Checking a proposed bound for an Ising model with transverse fields on some sites on an open chain of four sites

Each site has a spin ½ with Pauli matrices X, Y, Z, and a string is a product of these. A bound on the lowest eigenvalue E₀ is claimed by adding the numbered lines. Is the proof sound, and is the claim true?
  (a) H = −2Z₁Z₂ − 2Z₂Z₃ − 2Z₃Z₄ − 4X₁ − X₂ − X₄
    (1) −4X₁ − X₂ − 2Z₁Z₂ ≥ −√21, as these anticommute
    (2) −2Z₂Z₃ ≥ −2
    (3) −X₄ − 2Z₃Z₄ ≥ −√5, as these anticommute
    Claim: E₀ ≥ −2 − √5 − √21
  (b) H = 2Z₁Z₂ + 2Z₂Z₃ + 2Z₃Z₄ − X₁ − 2X₂ − 4X₄
    (1) −X₁ + 2Z₁Z₂ ≥ −√5, as these anticommute
    (2) −2X₂ + 2Z₂Z₃ ≥ −2√2, as these anticommute
    (3) −4X₄ + 2Z₃Z₄ ≥ −2√5, as these anticommute
    Claim: E₀ ≥ −2√2 − 3√5
  (c) H = 2Z₁Z₂ + 4Z₂Z₃ + 2Z₃Z₄ − X₂ − X₃ − 4X₄
    (1) −X₂ + 2Z₁Z₂ ≥ −√5, as these anticommute
    (2) −X₃ + 4Z₂Z₃ ≥ −√17, as these anticommute
    (3) −4X₄ + 2Z₃Z₄ ≥ −2√5, as these anticommute
    Claim: E₀ ≥ −3√5 − √17
  (d) H = 2Z₁Z₂ + 2Z₂Z₃ + Z₃Z₄ − 3X₁ − X₂ − 2X₄
    (1) −3X₁ ≥ −3
    (2) −X₂ + 2Z₂Z₃ ≥ −√5, as these anticommute
    (3) −2X₄ + Z₃Z₄ ≥ −√5, as these anticommute
    Claim: E₀ ≥ −3 − 2√5

Proved bounds are rounded outwards (lower ones down, upper ones up). Percentages come from the rounded numbers as printed.

(a) Line by line:
(1) X₁ and X₂ commute, and leave the cross term 2(−4X₁)(−X₂) = 8X₁X₂. The square is 21 + 8X₁X₂, so the minimum is −√29, not −√21.
(2) (−2Z₂Z₃)² = 4, so the minimum is −2.
(3) (−X₄ − 2Z₃Z₄)² = 5, so the minimum is −√5.
The left sides add up to H. With line (1) corrected, the argument proves only E₀ ≥ −√29 − 2 − √5 = −2 − √5 − √29 ≥ −9.6213, against the claimed −2 − √5 − √21 ≈ −8.8186.

For an upper bound, take these blocks side by side (unnormalized, with Z = 1 on ↑):
  |↑↑⟩ + 3|↑↓⟩ + |↓↑⟩ + 5|↓↓⟩ on sites 1 and 2, with ⟨X₁⟩ = 8/9, ⟨X₂⟩ = ⟨Z₁Z₂⟩ = 4/9, ⟨Z₂⟩ = −8/9
  |↓↑⟩ + 4|↓↓⟩ on sites 3 and 4, with ⟨Z₃⟩ = −1, ⟨X₄⟩ = 8/17, ⟨Z₃Z₄⟩ = 15/17
A term's mean is the product of its parts' means in the blocks. This gives ⟨H⟩ = −2·(4/9) − 2·(−8/9)·(−1) − 2·(15/17) − 4·(8/9) − 4/9 − 8/17 = −454/51 ≤ −8.9019. That is below the claimed bound, so the claim is false.

Hence −9.6213 ≤ E₀ ≤ −8.9019, a gap of 8.1% of the trial energy's depth below the spectrum's mean (at 0). Numerically (uncertified) E₀ ≈ −8.9141, so the lower bound has 98% of the slack.

(b) Line by line:
(1) (−X₁ + 2Z₁Z₂)² = 5, so the minimum is −√5.
(2) (−2X₂ + 2Z₂Z₃)² = 8, so the minimum is −2√2.
(3) (−4X₄ + 2Z₃Z₄)² = 20, so the minimum is −2√5.
The left sides add up to H. So the proof is sound, and E₀ ≥ −2√2 − 3√5 ≥ −9.5367.

For an upper bound, take these blocks side by side:
  2|↑↑⟩ + |↑↓⟩ + 7|↓↑⟩ + 2|↓↓⟩ on sites 1 and 2, with ⟨X₁⟩ = ⟨X₂⟩ = 16/29, ⟨Z₂⟩ = 24/29, ⟨Z₁Z₂⟩ = −21/29
  3|↓↑⟩ + 2|↓↓⟩ on sites 3 and 4, with ⟨Z₃⟩ = −1, ⟨X₄⟩ = 12/13, ⟨Z₃Z₄⟩ = −5/13
This gives ⟨H⟩ = 2·(−21/29) + 2·(24/29)·(−1) + 2·(−5/13) − 16/29 − 2·(16/29) − 4·(12/13) = −3476/377 ≤ −9.2201.

Hence −9.5367 ≤ E₀ ≤ −9.2201, a gap of 3.4% of the trial energy's depth below the spectrum's mean (at 0). Numerically E₀ ≈ −9.2469, so the lower bound has 92% of the slack.

(c) Line by line:
(1) (−X₂ + 2Z₁Z₂)² = 5, so the minimum is −√5.
(2) (−X₃ + 4Z₂Z₃)² = 17, so the minimum is −√17.
(3) (−4X₄ + 2Z₃Z₄)² = 20, so the minimum is −2√5.
The left sides add up to H. So the proof is sound, and E₀ ≥ −3√5 − √17 ≥ −10.8314.

For an upper bound, start from the uniform mixture with Z₁Z₂ = Z₂Z₃ = −1, X₄ = 1. With c = cos θ and s = sin θ, U = exp(iθG/2) has U†PU = cP + i·sPG if P anticommutes with G. Apply U in turn for
  G = Z₃Y₄, c₁ = 15/17, s₁ = −8/17
  G = Z₂Y₃, c₂ = 40/41, s₂ = 9/41
  G = Z₁Y₂, c₃ = 40/41, s₃ = 9/41
Only products of the fixed strings have nonzero means in the starting state, so ⟨Z₁Z₂⟩ = −c₃ = −40/41, ⟨Z₂Z₃⟩ = −c₂c₃ = −1600/1681, ⟨Z₃Z₄⟩ = s₁c₂ = −320/697, ⟨X₂⟩ = s₃ = 9/41, ⟨X₃⟩ = s₂ = 9/41, ⟨X₄⟩ = c₁ = 15/17. This gives ⟨H⟩ = 2·(−40/41) + 4·(−1600/1681) + 2·(−320/697) − 9/41 − 9/41 − 4·(15/17) ≤ −10.6451.

Hence −10.8314 ≤ E₀ ≤ −10.6451, a gap of 1.8% of the trial energy's depth below the spectrum's mean (at 0). Numerically E₀ ≈ −10.6720, so the lower bound has 86% of the slack.

(d) Line by line:
(1) (−3X₁)² = 9, so the minimum is −3.
(2) (−X₂ + 2Z₂Z₃)² = 5, so the minimum is −√5.
(3) (−2X₄ + Z₃Z₄)² = 5, so the minimum is −√5.
The left sides add up to H − (2Z₁Z₂), not to H. With the missing term bounded by its size, the argument proves only E₀ ≥ −3 − √5 − √5 − 2 = −5 − 2√5 ≥ −9.4722, against the claimed −3 − 2√5 ≈ −7.4721.

For an upper bound, take these blocks side by side:
  3|↑↑↓⟩ + |↑↓↓⟩ + 6|↓↑↓⟩ + |↓↓↓⟩ on sites 1, 2 and 3, with ⟨X₁⟩ = 38/47, ⟨X₂⟩ = 18/47, ⟨Z₃⟩ = −1, ⟨Z₁Z₂⟩ = −27/47, ⟨Z₂Z₃⟩ = −43/47
  3|↑⟩ + 2|↓⟩ on site 4, with ⟨X₄⟩ = 12/13, ⟨Z₄⟩ = 5/13
This gives ⟨H⟩ = 2·(−27/47) + 2·(−43/47) + (−1)·(5/13) − 3·(38/47) − 18/47 − 2·(12/13) = −4899/611 ≤ −8.0180. That is below the claimed bound, so the claim is false.

Hence −9.4722 ≤ E₀ ≤ −8.0180, a gap of 18% of the trial energy's depth below the spectrum's mean (at 0). Numerically E₀ ≈ −8.0344, so the lower bound has 99% of the slack.